Counting the levels of the attractive Hellmann potential

In the continuum in three dimensions, H = −½∇² + V(r) in atomic units, with V(r) = −(1 + 4e^(−2r))/r. For E = −0.0053, −0.009 and −0.02, limit the number N(ℓ) of levels below E with angular momentum ℓ, and the total Σ(2ℓ + 1)N(ℓ).

Limits and their constants are rounded outwards to the digits shown (lower ones down, upper ones up), before being turned into whole counts; bounds on q may have an extra margin. The tables' limits and the percentages come from the printed numbers.

In t = ln r, N(ℓ) counts the levels of −d²/dt² − q below −λ², where λ = ℓ + ½ and q = r²(E − V)/0.5. At E = −0.0053, q = r(2 − 0.0106r + 8e^(−2r)), which peaks at r ≈ 94 and vanishes at 189. As q ≤ 94.34 ≤ 10.5², only ℓ ≤ 9 can count (Hardy). Each nodal interval needs its own share of ∫q₊^p dt, where q₊ = max(q, 0) (Bargmann for p = 1, otherwise Glaser–Martin–Grosse–Thirring):
∫q₊ dt ≈ 192.68, times 1/2, gives N ≤ 96.34/λ
∫q₊² dt ≈ 11879, times 3/16, gives N ≤ 2228/λ³
∫q₊⁴ dt ≈ 7.2420×10⁷, times 945/8192, gives N ≤ 8355000/λ⁷
∫√q₊ dt ≈ 32.966, times 2/π, gives N ≤ 20.99, as V is monotonic (Calogero–Cohn)
Solvable wells in t, with y ∝ r^b, give both limits. Morse's c + A(2y − y²) has ⌈(√A − √(λ² − c))/|b| − ½⌉ levels. A negative count means none. Interval arithmetic proves:
(a) Aimed at ℓ = 0, y = r/94 allows q ≥ 94(2y − y²), so N ≥ ⌈9.195 − λ⌉.
(b) Aimed at ℓ = 6, y = r/94 allows q ≤ 3.39 + 91(2y − y²), so N ≤ ⌈9.040 − √(λ² − 3.39)⌉ for λ² > 3.39.
(c) Aimed at ℓ = 0, y = (r/87)^(3/4) allows q ≤ 96(2y − y²), so N ≤ ⌈12.564 − 4λ/3⌉.
The table has the three integral limits that depend on λ, which are to be rounded down, and the lettered ones, which are to be rounded up. Then come the range that all the limits prove, Calogero and Cohn's included, and the true N from a validated node count.
ℓ | p=1 | p=2 | p=4 | (a) | (b) | (c) | proved | N
0 | 192.7 | 17900 | 1070000000 | 8.69 | none | 11.90 | 9–12 | 10
1 | 64.3 | 661 | 489000 | 7.69 | none | 10.57 | 8–11 | 8
2 | 38.6 | 143 | 13700 | 6.69 | 7.35 | 9.24 | 7–8 | 7
3 | 27.6 | 51.97 | 1300 | 5.69 | 6.07 | 7.90 | 6–7 | 6
4 | 21.5 | 24.5 | 224 | 4.69 | 4.94 | 6.57 | 5 | 5
5 | 17.6 | 13.4 | 54.9 | 3.69 | 3.86 | 5.24 | 4 | 4
6 | 14.9 | 8.12 | 17.1 | 2.69 | 2.81 | 3.90 | 3 | 3
7 | 12.9 | 5.29 | 6.26 | 1.69 | 1.77 | 2.57 | 2 | 2
8 | 11.4 | 3.63 | 2.61 | 0.69 | 0.75 | 1.24 | 1 | 1
9 | 10.2 | 2.60 | 1.20 | −0.31 | −0.27 | −0.10 | 0 | 0
The total, 286, is bracketed by 9 + 24 + 35 + 42 + 45 + 44 + 39 + 30 + 17 = 285 and 12 + 33 + 40 + 49 + 45 + 44 + 39 + 30 + 17 = 309. For ℓ ≤ 9, Bargmann alone allows 1878, and all the integrals 875. Numerically, as λ rises from ½, N drops at λ ≈ 0.85, 1.47, 2.23, 3.21, 4.21, 5.21, 6.21, 7.21, 8.21 and 9.21. These have Σλ ≈ 48.02 and Σλ³ ≈ 2213, which are 50% and 99% of their Lieb–Thirring limits, 96.34 and 2228.

At E = −0.009, q = r(2 − 0.018r + 8e^(−2r)), which peaks at r ≈ 56 and vanishes at 111. As q ≤ 55.56 ≤ 7.5², only ℓ ≤ 6 can count. The integrals are about 115.11, 4127.2, 8709600 and 25.869, so N ≤ 57.56/λ, 773.9/λ³, 1005000/λ⁷ and 16.47.
(a) Aimed at ℓ = 4, y = r/56 allows q ≥ −1.82 + 57(2y − y²), so N ≥ ⌈7.049 − √(λ² + 1.82)⌉.
(b) Aimed at ℓ = 0, y = r/51 allows q ≥ 51(2y − y²), so N ≥ ⌈6.641 − λ⌉.
(c) Aimed at ℓ = 4, y = r/56 allows q ≤ 1.64 + 54(2y − y²), so N ≤ ⌈6.849 − √(λ² − 1.64)⌉ for λ² > 1.64.
(d) Aimed at ℓ = 0, y = (r/51)^(3/4) allows q ≤ 57(2y − y²), so N ≤ ⌈9.567 − 4λ/3⌉.
ℓ | p=1 | p=2 | p=4 | (a) | (b) | (c) | (d) | proved | N
0 | 115.2 | 6200 | 129000000 | 5.61 | 6.14 | none | 8.91 | 7–9 | 8
1 | 38.4 | 230 | 58900 | 5.03 | 5.14 | 6.07 | 7.57 | 6–7 | 6
2 | 23.1 | 49.6 | 1650 | 4.20 | 4.14 | 4.71 | 6.24 | 5 | 5
3 | 16.5 | 18.1 | 157 | 3.29 | 3.14 | 3.60 | 4.91 | 4 | 4
4 | 12.8 | 8.50 | 26.9 | 2.35 | 2.14 | 2.54 | 3.57 | 3 | 3
5 | 10.5 | 4.66 | 6.61 | 1.38 | 1.14 | 1.51 | 2.24 | 2 | 2
6 | 8.86 | 2.82 | 2.06 | 0.41 | 0.14 | 0.48 | 0.91 | 1 | 1
The total, 141, is bracketed by 7 + 18 + 25 + 28 + 27 + 22 + 13 = 140 and 9 + 21 + 25 + 28 + 27 + 22 + 13 = 145.

At E = −0.02, q = r(2 − 0.04r + 8e^(−2r)), which peaks at r ≈ 25 and vanishes at 50.0. As q ≤ 25.01 ≤ 5.5², only ℓ ≤ 4 can count. The integrals are about 54.000, 845.17, 357290 and 18.164, so N ≤ 27.01/λ, 158.5/λ³, 41220/λ⁷ and 11.57.
(a) Aimed at ℓ = 0, y = r/25 allows q ≥ 25(2y − y²), so N ≥ ⌈4.500 − λ⌉.
(b) Aimed at ℓ = 3, y = r/25 allows q ≤ 2.01 + 23(2y − y²), so N ≤ ⌈4.296 − √(λ² − 2.01)⌉ for λ² > 2.01.
(c) Aimed at ℓ = 0, y = (r/23)^(3/4) allows q ≤ 0.02 + 26(2y − y²), so N ≤ ⌈6.299 − 4√(λ² − 0.02)/3⌉.
ℓ | p=1 | p=2 | p=4 | (a) | (b) | (c) | proved | N
0 | 54.1 | 1270 | 5280000 | 4.00 | none | 5.66 | 4–6 | 5
1 | 18.1 | 46.97 | 2420 | 3.00 | 3.81 | 4.31 | 3–4 | 4
2 | 10.9 | 10.2 | 67.6 | 2.00 | 2.24 | 2.98 | 2–3 | 3
3 | 7.72 | 3.70 | 6.41 | 1.00 | 1.10 | 1.64 | 1–2 | 2
4 | 6.01 | 1.74 | 1.11 | 0.00 | 0.03 | 0.31 | 0–1 | 1
The total, 55, is bracketed by 4 + 9 + 10 + 7 = 30 and 6 + 12 + 15 + 14 + 9 = 56.

Where the rounded working above lands on a short decimal, the bound is taken one unit further out, to allow for the digits not shown.